Two-electron density-matrix bounds for thiourea (CH₄N₂S), (8e, 8o)

The model geometry is C2, with these bond lengths in Å: each C–N 1.36; C–S 1.66; N1–H1, N2–H3 1.01; N1–H2, N2–H4 1.01. Angles: N2–C–N1 115°, H1–N1–C 116°, H2–N1–C 122°. Dihedrals: N2–C–N1–H1 174°, H2–N1–C–N2 19°, S–C–N1–H1 −6°. H is the Coulomb Hamiltonian of 8 electrons in the 8 natural orbitals of a ¹A CASSCF/cc-pVDZ solution, with 16 inner orbitals (9 a, 7 b) kept full. This finite model is defined by its integrals in double precision, and its lower bounds say nothing about the continuum.

Orbitals (C2 labels; main atomic weights):
1 (a): σ(C–N); N 2p 49%, C 2s 28%
2 (b): σ(C–N); N 2p 47%, C 2p 40%
3 (a): σ(C–S); S 3p 48%, C 2p 32%
4 (b): π(C–S); S 3p 51%, C 2p 36%
5 (b): π*(C–N, C–S); C 2p 56%, S 3p 19%
6 (a): σ*(C–S); S 3p 46%, C 2s 21%
7 (a): σ*(C–N); N 2p 28%, C 2s 27%, C 2p 23%
8 (b): σ*(C–N); C 2p 49%, N 2p 25%

The determinant Φ with occupations |22220000⟩ lies at −546.6515 hartree. E is H's lowest singlet eigenvalue, in millihartree (mEh) from there, and −E will be called the correlation energy. How closely does each positivity condition bound E, and what does it forbid?

Energy bounds are rounded outwards (lower ones down, upper ones up). The gaps and percentages that follow come from the printed numbers, and are rounded down where marked ≥.

⟨H⟩ is linear in the one- and two-electron density matrices (the moments), so its minimum under conditions that every state obeys is a lower bound, here certified in interval arithmetic. The minimizing moments are called the optimum. With annihilators a, occupations n = a†a and their total N, ⟨B†B⟩ ≥ 0 for any linear combination B of monomials aa (D), a†a† (Q) or a†a (G). For aaa (T1) or a†aa (T2), the three-electron terms cancel in ⟨B†B + BB†⟩ ≥ 0. The moments are spin-invariant, and obey the sum rules ⟨X(N − 8)⟩ = ⟨XS_z⟩ = 0 for X = 1 or a†a. So the 8 electrons form 10 singlet and 18 triplet pairs, as do the 8 holes. The 580 distinct moments fill blocks of these sizes.
operators | A | B
D, Q, spin 0 | 20 | 16
D, Q, spin 1 | 12 | 16
G, spin 0 | 32 | 32
G, spin 1 | 32 | 32
T1, spin 1/2 | 84 | 84
T1, spin 3/2 | 28 | 28
T2, spin 1/2 | 256 | 256
T2, spin 3/2 | 112 | 112

H couples Φ by V = 165 mEh to a function with occupations |22111100⟩ that lies Δ = 1438 above it, so those two alone reach about Δ/2 − √(V² + Δ²/4) = −19. Full CI (900 ¹A functions) gives a state Ψ with the leading weights |22220000⟩ 0.960, |22111100⟩ 0.0085, |22202000⟩ 0.0057, |22020200⟩ 0.0055, |11220011⟩ 0.0044, |20220002⟩ 0.0022 and occupations 1.986, 1.984, 1.974, 1.974, 0.029, 0.024, 0.016, 0.015. Ψ proves E ≤ −82.639 and is numerically exact, so a lower bound's gap to that is its own slack. Among cheaper upper bounds, CISD (81 functions) gives −78.8, CISDT (289 functions) gives −79.7 and CISDTQ (611 functions) gives −82.507.

In the ladder, Pauli caps each spin orbital at one electron. An eigenvalue is the least value of a condition's mean square over B with coefficients of norm 1, and the last column has those below −10⁻⁵ of the next two conditions, at each optimum.
conditions | E ≥ | gap | gap over −E | seconds | eigenvalues
D | −3429 | 3346.361 | 4049% | 0.1 | Q −2.9, G −11
D+Pauli | −2057 | 1974.361 | 2389% | 0.1 | Q −1.0, G −4.3
DQ | −499 | 416.361 | 504% | 0.2 | G −1.3, T1 −0.18
DG | −95.63 | 12.991 | 16% | 0.2 | Q −0.023, T1 −0.019
DQG | −92.84 | 10.201 | 12% | 0.3 | T1 −0.0057, T2 −0.0093
DQG+T1 | −85.21 | 2.571 | 3.1% | 0.8 | T2 −0.0012
DQG+T2 | −82.906 | 0.267 | 0.32% | 5.3 | –
DQG+T1+T2 | −82.906 | 0.267 | 0.32% | 5.6 | –

D alone lets orbital 2 [σ(C–N)] hold 3.75 electrons, and Pauli closes 41% of the D gap.

The D+Pauli optimum violates Q, for example on orbital 3 [σ(C–S)]. For B = a†₃↑a†₃↓, B†B = (1−n₃↑)(1−n₃↓) = 1 − n₃↑ − n₃↓ + n₃↑n₃↓ has the mean 0.007 in Ψ, but −0.832 in that optimum. In all, Q closes 79% of the D+Pauli gap. Imposing this inequality alone gives E ≥ −1954, or 6.6% of the gain from Q.

The DQ optimum violates G, for example on orbitals 1 [σ(C–N)], 3 [σ(C–S)], 6 [σ*(C–S)] and 7 [σ*(C–N)]. Take B₁ = a†₇↑a₁↑, B₂ = a†₇↓a₁↓ and B₃ = a†₃↑a₆↑.
rounded mean of | Ψ | DQ
B₁†B₁ = n₁↑(1−n₇↑) = n₁↑ − n₁↑n₇↑ | 0.990 | 0.933
B₂†B₂ = n₁↓(1−n₇↓) = n₁↓ − n₁↓n₇↓ | 0.990 | 0.933
B₃†B₃ = (1−n₃↑)n₆↑ = n₆↑ − n₃↑n₆↑ | 0.011 | 0.066
B₁†B₂ = a†₁↑a₇↑a†₇↓a₁↓ = −a†₁↑a†₇↓a₇↑a₁↓ | 0.002 | 0.000
B₁†B₃ = a†₁↑a₇↑a†₃↑a₆↑ = −a†₁↑a†₃↑a₇↑a₆↑ | −0.012 | −0.263
B₂†B₃ = a†₁↓a₇↓a†₃↑a₆↑ = −a†₁↓a†₃↑a₇↓a₆↑ | −0.013 | −0.279
For B = B₁ + B₂ + 3B₃, the last column gives ⟨B†B⟩ = 0.933 + 0.933 + 9×0.066 + 2×0.000 − 6×0.263 − 6×0.279 = −0.792, against 1.933 in Ψ. In all, G closes 98% of the DQ gap. Imposing this 3×3 block alone gives E ≥ −488, or 2.7% of the gain from G. All of G on these 4 orbitals gives E ≥ −440, or 15% of that gain.

The DG optimum violates Q, for example on orbitals 2 [σ(C–N)] and 4 [π(C–S)]. Take B₁ = a†₄↑a†₄↓ and B₂ = a†₂↑a†₂↓.
rounded mean of | Ψ | DG
B₁†B₁ = (1−n₄↑)(1−n₄↓) = 1 − n₄↑ − n₄↓ + n₄↑n₄↓ | 0.0064 | 0.0052
B₂†B₂ = (1−n₂↑)(1−n₂↓) = 1 − n₂↑ − n₂↓ + n₂↑n₂↓ | 0.0038 | 0.0036
B₁†B₂ = a₄↓a₄↑a†₂↑a†₂↓ = a†₂↑a†₂↓a₄↓a₄↑ | 0.0007 | −0.0069
In the last column the cross term's size exceeds the Cauchy–Schwarz limit √(0.0052×0.0036) = 0.0043. For B = B₁ + B₂, ⟨B†B⟩ = 0.0052 + 0.0036 − 2×0.0069 = −0.0050, against 0.0116 in Ψ. In all, Q closes 21% of the DG gap. Imposing this 2×2 block alone gives E ≥ −95.60, or 1.1% of the gain from Q. All of Q on these 2 orbitals gives E ≥ −95.60, or 1.1% of that gain.

The DQG optimum violates T1, for example on orbitals 1, 2 [σ(C–N)], 5 [π*(C–N, C–S)] and 7, 8 [σ*(C–N)]. Take B₁ = a₇↑a₅↓a₂↑ and B₂ = a₈↑a₅↓a₁↑ (braces are anticommutators).
rounded mean of | Ψ | DQG
{B₁†, B₁} = n₂↑n₅↓n₇↑ + (1−n₂↑)(1−n₅↓)(1−n₇↑) = 1 − n₂↑ − n₅↓ − n₇↑ + n₂↑n₅↓ + n₂↑n₇↑ + n₅↓n₇↑ | 0.0061 | 0.0067
{B₂†, B₂} = n₁↑n₅↓n₈↑ + (1−n₁↑)(1−n₅↓)(1−n₈↑) | 0.0054 | 0.0015
{B₁†, B₂} = [n₅↓ + (1−n₅↓)]a†₂↑a†₇↑a₈↑a₁↑ = a†₂↑a†₇↑a₈↑a₁↑ | 0.0051 | 0.0047
In the last column the cross term's size exceeds the Cauchy–Schwarz limit √(0.0067×0.0015) = 0.0032. For B = B₁ − 2B₂, ⟨B†B + BB†⟩ = 0.0067 + 4×0.0015 − 4×0.0047 = −0.0061, against 0.0073 in Ψ. In all, T1 closes 75% of the DQG gap. Imposing this 2×2 block alone gives E ≥ −92.69, or 2.0% of the gain from T1. All of T1 on these 5 orbitals gives E ≥ −92.24, or 7.9% of that gain.

The DQG optimum violates T2, for example on orbitals 3 [σ(C–S)], 4 [π(C–S)], 5 [π*(C–N, C–S)] and 6 [σ*(C–S)]. Take B₁ = a†₃↓a₄↓a₃↑ and B₂ = a†₅↑a₆↑a₃↑.
rounded mean of | Ψ | DQG
{B₁†, B₁} = n₃↑(1−n₃↓)n₄↓ + (1−n₃↑)n₃↓(1−n₄↓) = n₃↓ − n₃↑n₃↓ + n₃↑n₄↓ − n₃↓n₄↓ | 0.0075 | 0.0059
{B₂†, B₂} = n₃↑(1−n₅↑)n₆↑ + (1−n₃↑)n₅↑(1−n₆↑) | 0.0022 | 0.0005
{B₁†, B₂} = [n₃↑ + (1−n₃↑)]a†₄↓a†₅↑a₆↑a₃↓ = a†₄↓a†₅↑a₆↑a₃↓ | −0.0024 | −0.0038
In the last column the cross term's size exceeds the Cauchy–Schwarz limit √(0.0059×0.0005) = 0.0017. For B = B₁ + 2B₂, ⟨B†B + BB†⟩ = 0.0059 + 4×0.0005 − 4×0.0038 = −0.0073, against 0.0067 in Ψ. In all, T2 closes 97% of the DQG gap. Imposing this 2×2 block alone gives E ≥ −92.76, or 0.8% of the gain from T2. All of T2 on these 4 orbitals gives E ≥ −92.42, or 4.2% of that gain.

The DQG+T1 optimum violates T2, for example on orbitals 4 [π(C–S)], 5 [π*(C–N, C–S)], 6 [σ*(C–S)] and 7, 8 [σ*(C–N)]. Take B₁ = a†₆↓a₆↑a₅↑, B₂ = a†₈↓a₈↑a₅↑, B₃ = a†₇↓a₇↑a₅↑ and B₄ = a†₄↓a₅↑a₄↑.
rounded mean of | Ψ | DQG+T1
{B₁†, B₁} = n₅↑n₆↑(1−n₆↓) + (1−n₅↑)(1−n₆↑)n₆↓ = n₆↓ + n₅↑n₆↑ − n₅↑n₆↓ − n₆↑n₆↓ | 0.004183 | 0.004464
{B₂†, B₂} = n₅↑n₈↑(1−n₈↓) + (1−n₅↑)(1−n₈↑)n₈↓ | 0.003939 | 0.003779
{B₃†, B₃} = n₅↑n₇↑(1−n₇↓) + (1−n₅↑)(1−n₇↑)n₇↓ | 0.003394 | 0.002876
{B₄†, B₄} = n₄↑(1−n₄↓)n₅↑ + (1−n₄↑)n₄↓(1−n₅↑) | 0.001095 | 0.001142
{B₁†, B₂} = [n₅↑ + (1−n₅↑)]a†₆↑a†₈↓a₈↑a₆↓ = a†₆↑a†₈↓a₈↑a₆↓ | −0.000468 | −0.000764
{B₁†, B₃} = [n₅↑ + (1−n₅↑)]a†₆↑a†₇↓a₇↑a₆↓ = a†₆↑a†₇↓a₇↑a₆↓ | −0.000173 | −0.000346
{B₁†, B₄} = −[n₅↑ + (1−n₅↑)]a†₄↓a†₆↑a₆↓a₄↑ = −a†₄↓a†₆↑a₆↓a₄↑ | −0.001108 | −0.001187
{B₂†, B₃} = [n₅↑ + (1−n₅↑)]a†₇↓a†₈↑a₈↓a₇↑ = a†₇↓a†₈↑a₈↓a₇↑ | −0.002250 | −0.002265
{B₂†, B₄} = −[n₅↑ + (1−n₅↑)]a†₄↓a†₈↑a₈↓a₄↑ = −a†₄↓a†₈↑a₈↓a₄↑ | −0.000322 | −0.000387
{B₃†, B₄} = −[n₅↑ + (1−n₅↑)]a†₄↓a†₇↑a₇↓a₄↑ = −a†₄↓a†₇↑a₇↓a₄↑ | −0.000282 | −0.000566
For B = 3B₁ + 4B₂ + 5B₃ + 7B₄, the last column gives ⟨B†B + BB†⟩ = 9×0.004464 + 16×0.003779 + 25×0.002876 + 49×0.001142 − 24×0.000764 − 30×0.000346 − 42×0.001187 − 40×0.002265 − 56×0.000387 − 70×0.000566 = −0.001964, against 0.048446 in Ψ. In all, T2 closes 90% of the DQG+T1 gap. Imposing this 4×4 block alone gains next to nothing. All of T2 on these 5 orbitals gains next to nothing.

The optima's moments, here and above, are uncertified. In this selection, n with no arrow counts both spins, and S is an orbital's spin.
rounded mean of | Ψ | DQG+T1+T2 | DQG+T1 | DQG | DQ
n₁ | 1.986 | 1.986 | 1.985 | 1.982 | 1.867
n₂ | 1.984 | 1.983 | 1.982 | 1.982 | 1.865
n₃ | 1.974 | 1.974 | 1.973 | 1.971 | 1.866
n₄ | 1.974 | 1.973 | 1.972 | 1.968 | 1.853
n₅ | 0.029 | 0.029 | 0.031 | 0.033 | 0.147
n₆ | 0.024 | 0.024 | 0.026 | 0.028 | 0.133
n₇ | 0.016 | 0.016 | 0.016 | 0.018 | 0.134
n₈ | 0.015 | 0.015 | 0.015 | 0.018 | 0.135
a†₅↑a†₅↓a₄↓a₄↑ | −0.076 | −0.076 | −0.078 | −0.086 | −0.240
a†₆↑a†₆↓a₃↓a₃↑ | −0.075 | −0.076 | −0.078 | −0.083 | −0.194
a†₈↑a†₈↓a₂↓a₂↑ | −0.048 | −0.048 | −0.050 | −0.055 | −0.257
S₄·S₅ | −0.008 | −0.008 | −0.009 | −0.008 | −0.019
S₃·S₆ | −0.007 | −0.007 | −0.008 | −0.007 | 0.000

So −82.906 ≤ E ≤ −82.639. CISD provably holds at least 78.8/92.84 ≥ 84.8% of the correlation energy by DQG, and 78.8/82.906 ≥ 95.0% by DQG+T1+T2.